Frustrating spins 1 and 2 on a tetrahedron

Sites 1, 3 have spin s = 1; sites 2, 4 have spin s = 2. H = Σ J Sᵢ·Sⱼ over 6 bonds:
J = 2 on 1–4, 3–4
J = 1 on 2–4
J = x on 1–2, 1–3, 2–3
As x rises from 0, bound the first point x* at which the ground state's total spin changes.

Bounds are rounded outwards (lower ones down, upper ones up), and the intercepts and slopes of the states' lines are rounded up. Percentages come from the printed bounds.

Write H = A + xB. For x ≤ 0, Lieb–Mattis applies to the sublattices {1,2,3} and {4}, of spins 2×1 + 2 = 4 and 2, so S = 2. Let E be the lowest energy with S = 2, and F that of the other 6 sectors. Certified diagonalization (<0.1 s) gives, at x = 0:
S | multiplets | energy ≥ | slope ⟨B⟩ ≤
0 | 3 | −9.001 | −1.999
1 | 7 | −12.359 | 0.759
2 | 9 | −15.222 | 4.843
3 | 8 | −10.958 | 4.682
4 | 6 | −5.083 | 4.623
5 | 3 | 2.535 | 4.733
The one sector left out has energy ≥ 11.999.

Split B into solvable pieces, with S(…) summing spins:
  0.5 S(1,2,3)² ≥ 0
Subtract the squares' s(s+1) terms, 1×2 + 0.5×6 = 5. So B ≥ −5. By Weyl, F ≥ −12.359 − 5x while E's state at x = 0 gives E ≤ −15.221 + 4.843x, so x* ≥ 2.862/9.843 ≥ 0.290.

E and F are concave, so they lie above their chords and below their states' lines ⟨A⟩ + x⟨B⟩. The spin holds while one of E's lines is under F's chords, and has changed once one of F's lines is under E's chords. A coarse scan first finds the spin changed at x = 1, so start there.
x = 1: E ≥ −11.001 with line −11.999 + 1.001x, and F ≥ −12.001 (S = 1) with line −11.499 − 0.499x.
  −15.221 + 4.843x minus F's chord is −2.862 at 0 and 1.623 at 1, so x* ≥ 1×2.862/4.485 ≥ 0.63.
  −11.499 − 0.499x minus E's chord is 3.723 at 0 and −0.997 at 1, so x* ≤ 1×3.723/4.72 ≤ 0.79.
x = 0.7: E ≥ −11.957 with line −14.928 + 4.246x, and F ≥ −11.969 (S = 1) with line −12.116 + 0.213x.
  −14.928 + 4.246x minus F's chord is −2.569 at 0 and 0.0132 at 0.7, so x* ≥ 0.7×2.569/2.5822 ≥ 0.6964.
  −12.116 + 0.213x minus E's chord is 3.106 at 0 and −0.0099 at 0.7, so x* ≤ 0.7×3.106/3.1159 ≤ 0.6978.

So 0.6964 ≤ x* ≤ 0.6978. The width is 0.20% of the lower end, and Weyl's bound reached 42% of that end. To first order in x, S = 1 would cross at (−12.359 + 15.222)/(4.843 − 0.759) ≈ 0.701. Classical spins start to cant near 0.667. Further diagonalization finds a ground state with S = 1 at x = 0.7, 1 and 1.5; S = 1 or 2 (tied to rounding) at x = 2; S = 2 at x = 3, 5 and 10.